Necessary and sufficient conditions for the finite-range well r²(1 − r) to bind

In the continuum in three dimensions, H = −∇² − g v(r) (ħ = 1, mass ½), with v(r) = r²(1 − r) for r < 1 and v = 0 beyond. For angular momenta ℓ = 0, 1, 2, 3, 6, 7 and 10, bound the coupling at which the first bound state appears.

Bounds and their coefficients are rounded outwards (lower bounds down, sufficient couplings up). The table of lower bounds and the errors come from the printed numbers.

With t = ln r and λ = ℓ + ½, a sector binds exactly when some w(t), which stands for √r times the radial function, has ∫(w′² + λ²w²) dt < g∫q w² dt, where q = r²v. Hölder's inequality and the sharp Sobolev inequality on the line then require g^p I(p) ≥ C(2λ)^(2p−1), with I(p) = ∫q^p dt and C = p^p Γ(p)²/((p − 1)^(p−1) Γ(2p)) (Glaser–Martin–Grosse–Thirring). p = 1 is Bargmann's condition.

I(1) = ∫₀¹ [r³ − r⁴] dr = 1/4 − 1/5 = 1/20 = 0.05, so g ≥ 40λ
I(5/4) ≈ 0.0235352, so g ≥ 51.759λ^(6/5)
I(3/2) ≈ 0.0113664, so g ≥ 50.516λ^(4/3)
I(2) = ∫₀¹ [r⁷ − 2r⁸ + r⁹] dr = 1/8 − 2/9 + 1/10 = 1/360 ≈ 0.00277778, so g ≥ 43.817λ^(3/2)
I(3) = ∫₀¹ [r¹¹ − 3r¹² + 3r¹³ − r¹⁴] dr = 1/12 − 3/13 + 3/14 − 1/15 = 1/5460 ≈ 0.000183150, so g ≥ 34.002λ^(5/3)
I(4) = ∫₀¹ [r¹⁵ − 4r¹⁶ + 6r¹⁷ − 4r¹⁸ + r¹⁹] dr = 1/16 − 4/17 + 1/3 − 4/19 + 1/20 = 1/77520 ≈ 0.0000128999, so g ≥ 28.631λ^(7/4)
I(6) = ∫₀¹ [r²³ − 6r²⁴ + 15r²⁵ − 20r²⁶ + 15r²⁷ − 6r²⁸ + r²⁹] dr = 1/24 − 6/25 + 15/26 − 20/27 + 15/28 − 6/29 + 1/30 = 1/14250600 ≈ 7.01725×10⁻⁸, so g ≥ 23.231λ^(11/6)
p → ∞ is Hardy's bound. q peaks at r ≈ 0.800, where dq/dr = 4r³ − 5r⁴ vanishes, and q ≤ 0.08192 gives g ≥ 12.207λ².

The resulting lower bounds on g are:
ℓ | p = 1 | 5/4 | 3/2 | 2 | 3 | 4 | 6 | ∞
0 | 20.0 | 22.52 | 20.0 | 15.4 | 10.7 | 8.51 | 6.51 | 3.05
1 | 60.0 | 84.1 | 86.7 | 80.4 | 66.8 | 58.2 | 48.8 | 27.4
2 | 100 | 155 | 171.4 | 173.2 | 156 | 142 | 124 | 76.2
3 | 140 | 232 | 268 | 286.9 | 274 | 256 | 230 | 149
6 | 260 | 489 | 612 | 726 | 769 | 757 | 718 | 515
7 | 300 | 580 | 741 | 899 | 977 | 973 | 934 | 686
10 | 420 | 869 | 1161 | 1490 | 1711 | 1753 | 1730 | 1345

Martin's s-wave condition is g² ∫v dr ∫r²v dr ≥ 1. Here ∫v dr = 1/3 − 1/4 = 1/12 ≈ 0.0833333 and ∫r²v dr = 1/5 − 1/6 = 1/30 ≈ 0.0333333, so g ≥ 18.9.

Any trial w gives a sufficient coupling, the left side's integral over the right's. Calogero's has a kink at r = R, and the Sobolev optimizers are smooth.
ℓ = 0: √min(r/R, R/r) with R = 0.7 gives 1/0.040326, or 24.8. √sech(ln(r/0.65)) gives (3π/8)/0.0478719, or 24.7.
ℓ = 1: min(r/R, R/r)^(3/2) with R = 0.73 gives 3/0.028835, or 104.1. √sech(3 ln(r/0.69)) gives (9π/8)/0.0394140, or 89.68.
ℓ = 2: min(r/R, R/r)^(5/2) with R = 0.74 gives 5/0.022278, or 225. sech(5 ln(r/0.7)/2) gives (20/3)/0.0366311, or 182.0.
ℓ = 3: min(r/R, R/r)^(7/2) with R = 0.75 gives 7/0.018053, or 388. sech(7 ln(r/0.72)/2) gives (28/3)/0.0314408, or 296.9.
ℓ = 6: min(r/R, R/r)^(13/2) with R = 0.77 gives 13/0.011329, or 1148. sech²(13 ln(r/0.74)/4) gives (104/5)/0.0263347, or 789.9.
ℓ = 7: min(r/R, R/r)^(15/2) with R = 0.77 gives 15/0.010037, or 1495. sech²(15 ln(r/0.75)/4) gives 24/0.0239365, or 1002.7.
ℓ = 10: min(r/R, R/r)^(21/2) with R = 0.77 gives 21/0.0074266, or 2828. sech³(7 ln(r/0.76)/2) gives (192/5)/0.0215161, or 1784.8.

A validated node count gives the true thresholds, and relative errors are measured from the middle of its interval. The table has them for the better upper bound and for the best finite p above. Its last columns share out the latter's loss, unless that is negligible, between the two inequalities, in the true state (uncertified).
ℓ | between | upper bound's error | p | its error | Hölder's share | Sobolev's
0 | 23.328 and 23.329 | 5.9% | 5/4 | 3.5% | 84% | 16%
1 | 89.236 and 89.237 | 0.50% | 3/2 | 2.8% | 87% | 13%
2 | 179.94 and 179.95 | 1.1% | 2 | 3.7% | 81% | 19%
3 | 295.00 and 295.01 | 0.64% | 2 | 2.7% | 82% | 18%
6 | 785.02 and 785.03 | 0.62% | 3 | 2.0% | 78% | 22%
7 | 996.57 and 996.58 | 0.61% | 3 | 2.0% | 77% | 23%
10 | 1776.14 and 1776.15 | 0.49% | 4 | 1.3% | 74% | 26%